Bounds on ground-state correlations in the depleted Kondo model on the dimerized chain at n = 1

Spin-½ electrons move on an infinite one-dimensional lattice with sites A and B in each cell. Each site i of kind A also has a localized spin ½, labelled i′. Each cell's bonds, with the far end's cell offset in brackets, are of two types:
  α (strong): A–B, with t = 1
  β (weak): B–A(1), with t = 0.5
Each site has two bonds.

  H = −Σ_bonds t T_ij + Σ_sites J_K S_i·S_i′,

with T_ij = Σ_σ (c†_iσ c_jσ + h.c.), q_i = n_i − 1 and S_i the spin at i. Here J_K = 3 on A; J_K = 0 on B. There is n = 1 electron per site, and e is the ground-state energy per site. What can be proved about ⟨S(A0)·S(A0′)⟩ and ⟨T(A0,B0)⟩ and about other local means, in any ground state averaged over the translations and point symmetries of H? Sites are named by position, so B1 is site B of cell 1.

Bounds and proved ranges are rounded outwards (lower ends down, upper ends up). Percentages and ratios come from the printed numbers.

Averaging also over spin rotations and the particle–hole symmetry changes none of the means bounded here. The state's expectation values (moments) have the given density, and obey four more kinds of constraint. Minimizing and maximizing a mean over all symmetric moments that do so is a semidefinite program, whose dual certifies the range.

Positivity: ⟨O†O⟩ ≥ 0 for every O on one bond, and for all linear combinations of the following. Operators are taken from windows: those of radius 0 to 3, counted in bonds, around the sites B0 A1 hold 2, 4, 6 and 8 sites. The largest supplies c_i; {b_i, S_i′ c_i}. That of radius 1 supplies S_i; {n_i, n_i², S_i S_i′}; c_i c_i; c†_i c_j; c_i c_j; q_i c_j; S_i c_j; c†_i c_j c_j; S_i S_j; c†_i c_j c_k; S_i c_l; q_i c_l. Here a pair i, j is a bond; a triple i, j, k is any three connected sites; l is two bonds from i; b_iσ = (2n_i,−σ − 1)c_iσ. Adjoints and all spin components are included, and an index may be primed. Positivity is also imposed for all O on the sites A0 B0 A1 and B0 A1 B1. These involve 725 moments and give e ≥ −1.44657.

Energy: a ground state lies below every trial state. Uncorrelated sites, filled at random so as to minimize just the on-site terms, have energy −1.125. A Fermi sea among frozen local spins (a net spin of 0.25 per site) gives e ≤ −1.13501. A matrix-product state of bond dimension 16 gives e ≤ −1.44361, with Sᶻ = 1/2 per cell. So the moments' energy is held below −1.44361.

Stationarity: ⟨[H, O]⟩ = 0 for every number-conserving O. A search among O of low degree gave 39 independent equations with no new moments, raising the bound to −1.44620.

Stability: the state is a ground state of H − μN for some chemical potential μ, so ⟨O†[H − μN, O]⟩ ≥ 0. This is imposed for linear combinations of one-site operators from the window of radius 1. Particle–hole symmetry allows μ = 0, so they may add or remove particles. For Hermitian O it is the sum rule ⟨[O, [H, O]]⟩ ≥ 0:
  O = q(A1) gives ⟨T(A1,B1)⟩ + 0.5⟨T(B0,A1)⟩ ≥ 0;
  O = Sᶻ(A1) gives −2⟨S(A1)·S(A1′)⟩ + 0.25⟨T(A1,B1)⟩ + 0.125⟨T(B0,A1)⟩ ≥ 0.

The table has the proved ranges as constraints are added, and then as some are weakened again.
constraints | ⟨S(A0)·S(A0′)⟩ | ⟨T(A0,B0)⟩ | seconds
single bonds and energy | −0.7025 to 0.0342 | 0.519 to 2.000 | 0.1
positivity and energy | −0.5590 to −0.4810 | 0.970 to 1.197 | 3
+ stationarity | −0.5330 to −0.5135 | 1.035 to 1.116 | 3
+ stability | −0.5330 to −0.5135 | 1.035 to 1.116 | 3
all four, with the mean-field ceiling −1.13501 | −0.5752 to −0.4762 | 0.807 to 1.155 | 4
no energy ceiling | −0.5752 to −0.4762 | 0.807 to 1.155 | 3
no energy ceiling and no stability | −0.6443 to 0.2500 | −1.777 to 1.226 | 3
For ⟨S(A0)·S(A0′)⟩, stationarity narrows the range by 75%. With no ceiling it is 5.1 times as wide, and there stability cuts 89% of the range. For ⟨T(A0,B0)⟩, stationarity narrows the range by 64%. With no ceiling it is 4.3 times as wide, and there stability cuts 88% of the range.

With all constraints, and P_ij = c†_i↑ c†_i↓ c_j↓ c_j↑ + h.c., the proved ranges are these, beside uncertified values.
mean | bonds apart | proved range | best trial state | mean field
⟨q(B0)²⟩ | 0 | 0.226 to 0.547 | 0.232 | 0.434
⟨q(A0)²⟩ | 0 | 0.215 to 0.232 | 0.223 | 0.434
⟨T(A0,B0)⟩ | 1 | 1.035 to 1.116 | 1.080 | 1.725
⟨T(B0,A1)⟩ | 1 | 0.418 to 0.532 | 0.466 | 0.547
⟨S(A0)·S(A0′)⟩ | 0 | −0.5330 to −0.5135 | −0.5247 | −0.0907
⟨S(A0)·S(B0)⟩ | 1 | −0.182 to −0.134 | −0.174 | −0.312
⟨S(B0)·S(A1)⟩ | 1 | −0.074 to 0.039 | −0.061 | −0.061
⟨S(A0′)·S(A1′)⟩ | 2 | −0.144 to 0.108 | 0.065 | 0.250
⟨S(B0)·S(B1)⟩ | 2 | −0.143 to 0.148 | 0.127 | 0.034
⟨S(A0)·S(A1)⟩ | 2 | −0.031 to 0.042 | 0.013 | 0.034
⟨q(B0) q(A1)⟩ | 1 | −0.059 to −0.012 | −0.033 | −0.037
⟨q(A0) q(B0)⟩ | 1 | −0.199 to −0.159 | −0.181 | −0.372
⟨q(A0) q(A1)⟩ | 2 | −0.015 to 0.008 | −0.003 | −0.003
⟨q(B0) q(B1)⟩ | 2 | −0.285 to 0.061 | −0.007 | −0.003
⟨P(A0,B0)⟩ | 1 | 0.160 to 0.198 | 0.181 | 0.372
⟨P(B0,A1)⟩ | 1 | 0.014 to 0.056 | 0.033 | 0.037

The sign of the spin correlation is antiferromagnetic for ⟨S(A0)·S(A0′)⟩ and ⟨S(A0)·S(B0)⟩, and left open for ⟨S(B0)·S(A1)⟩, ⟨S(A0′)·S(A1′)⟩, ⟨S(B0)·S(B1)⟩ and ⟨S(A0)·S(A1)⟩. The ranges prove, for instance, ⟨T(A0,B0)⟩ > ⟨T(B0,A1)⟩, ⟨S(B0)·S(A1)⟩ > ⟨S(A0)·S(B0)⟩, ⟨q(B0) q(A1)⟩ > ⟨q(A0) q(B0)⟩ and ⟨P(A0,B0)⟩ > ⟨P(B0,A1)⟩. They exclude the mean-field value of 8 of these means. The energy itself is known to 0.81% of the 0.31861 gained over the uncorrelated sites: −1.44620 ≤ e ≤ −1.44361.